Lower bounds from smaller clusters, for charges (+4, −1, −1, −1) of masses (1.5, 1.5, 1, 1)

Four point charges move in continuous three-dimensional space, with H = Σ pᵢ²/2mᵢ + Σᵢ<ⱼ qᵢqⱼ/rᵢⱼ and ħ = 1. Particles 1 to 4 have charges +4, −1, −1, −1 and masses 1.5, 1.5, 1, 1. E is the bottom of the spectrum, at zero total momentum, with identical particles symmetric in space. Labels such as 12 name groups of particles. Bound E by splitting H.

Bounds are rounded outwards (lower ones down, upper ones up), with each ν in the sums over pairs rounded down. Gaps, and percentages of them, come from the printed numbers.

If H is split into pieces, E is at least the sum of their ground energies. An attraction −g/r with kinetic energy νk²/2, where the momentum k is conjugate to the separation, has the ground energy −g²/(2ν). An isolated pair has ν = 1/mᵢ + 1/mⱼ:
attracting pairs | g | ν | energy alone
12 | 4 | 4/3 | −6
13, 14 | 4 | 5/3 | −4.8

Drop the repulsions (23, 24, 34) and divide each particle's kinetic energy equally among its attractions. Rounded down, the pairs get ν₁₂ = 8/9; ν₁₃ = ν₁₄ = 11/9, so E ≥ −½[16/(8/9) + 2 × 16/(11/9)] ≥ −22.091. Better, particle 1 gives 0.66 to 12, 0.17 to 13 and 0.17 to 14. Then ν₁₂ = 1.106; ν₁₃ = ν₁₄ = 1.113, and E ≥ −½[16/1.106 + 2 × 16/1.113] ≥ −21.609.

At zero total momentum p₁ can be eliminated, and any combination Σcₙpₙ with cⱼ − cᵢ = 1 (and c₁ = 0) is conjugate to the separation of i and j. A semidefinite program picks
k₁₂ = p₂ + 0.28p₃ + 0.28p₄, ν₁₂ = 1.227
k₁₃ = 0.18p₂ + p₃ + 0.19p₄, ν₁₃ = 1.511
k₁₄ = 0.18p₂ + 0.19p₃ + p₄, ν₁₄ = 1.511
To three decimals, Σνk² is 1.325p₂² + 1.662p₃² + 1.662p₄² + 1.334p₂·p₃ + 1.334p₂·p₄ + 1.341p₃·p₄, and twice the kinetic energy is 1.333p₂² + 1.667p₃² + 1.667p₄² + 1.333p₂·p₃ + 1.333p₂·p₄ + 1.333p₃·p₄. Unrounded, the latter minus the former is positive semidefinite. So E ≥ −½[16/1.227 + 2 × 16/1.511] ≥ −17.109.

A triple can also keep part of a repulsion. Each takes a positive part of the kinetic form, which fixes its three ν (rounded here, with their shares of the isolated values; the rest of each is spent in triples that lack that pair). Its energy is at least inf (hφ)/φ for its Hamiltonian h and any φ > 0 (Barta). Here log φ is a polynomial of 255 terms in compactified distances, and Bernstein expansions verify the infimum. With optimized shares:
123 (and likewise 124): potential −2/r₁₂ − 2/r₁₃ + 1/r₂₃, with ν₁₂ = 0.6559 (49%), ν₁₃ = 0.7973 (48%), ν₂₃ = 0.6438 (39%). Its pair 12 alone would have −3.049, and the triple is above −4.1543.
134: potential −2/r₁₃ − 2/r₁₄ + 1/r₃₄, with ν₁₃ = 0.8326 (50%), ν₁₄ = 0.8326 (50%), ν₃₄ = 0.8764 (44%). Its pair 13 alone would have −2.402, and the triple is above −3.5291.
So E ≥ −2 × 4.1543 − 3.5291 ≥ −11.838.

From above, 200 correlated Gaussians give E ≤ −11.684, in ball arithmetic. Relative to that energy:
pieces | E ≥ | gap | seconds
pairs, equal shares | −22.091 | 89% | –
pairs, tuned shares | −21.609 | 85% | –
pairs, mixed momenta | −17.109 | 46% | 0.03
triples | −11.838 | 1.3% | 34
Thus −11.838 ≤ E ≤ −11.684, from the row for triples. Triples close 97% of the gap that pairs leave.

The rest is uncertified. The triples' own trial energies add up to −11.807, so up to about 20% of their gap comes from bounding them, and the rest from the splitting. With the repulsions dropped, the best triples would give about −16.9. In the Gaussian state the repulsion is 3.04 (23, 24) and 1.29 (34), or 80% of the pairs' gap of 5.425. Each triple's mean in that state exceeds its bound. The last column is the loss, relative to |E|, of the best splitting without that triple and its copies.
triple | mean | excess, over all copies | loss without it
123 (×2) | −4.1012 | 0.1062 | 30%
134 | −3.4817 | 0.0474 | 12%

The relaxations' optimal ⟨1/r⟩, beside the Gaussian state's:
pairs | coupling | pairs' optimum | triples' optimum | Gaussians
12 | −4 | 3.26 | 2.8 | 2.81
13, 14 | −4 | 2.65 | 2.1 | 2.06
23, 24 | +1 | dropped | 1.5 | 1.52
34 | +1 | dropped | 1.2 | 1.29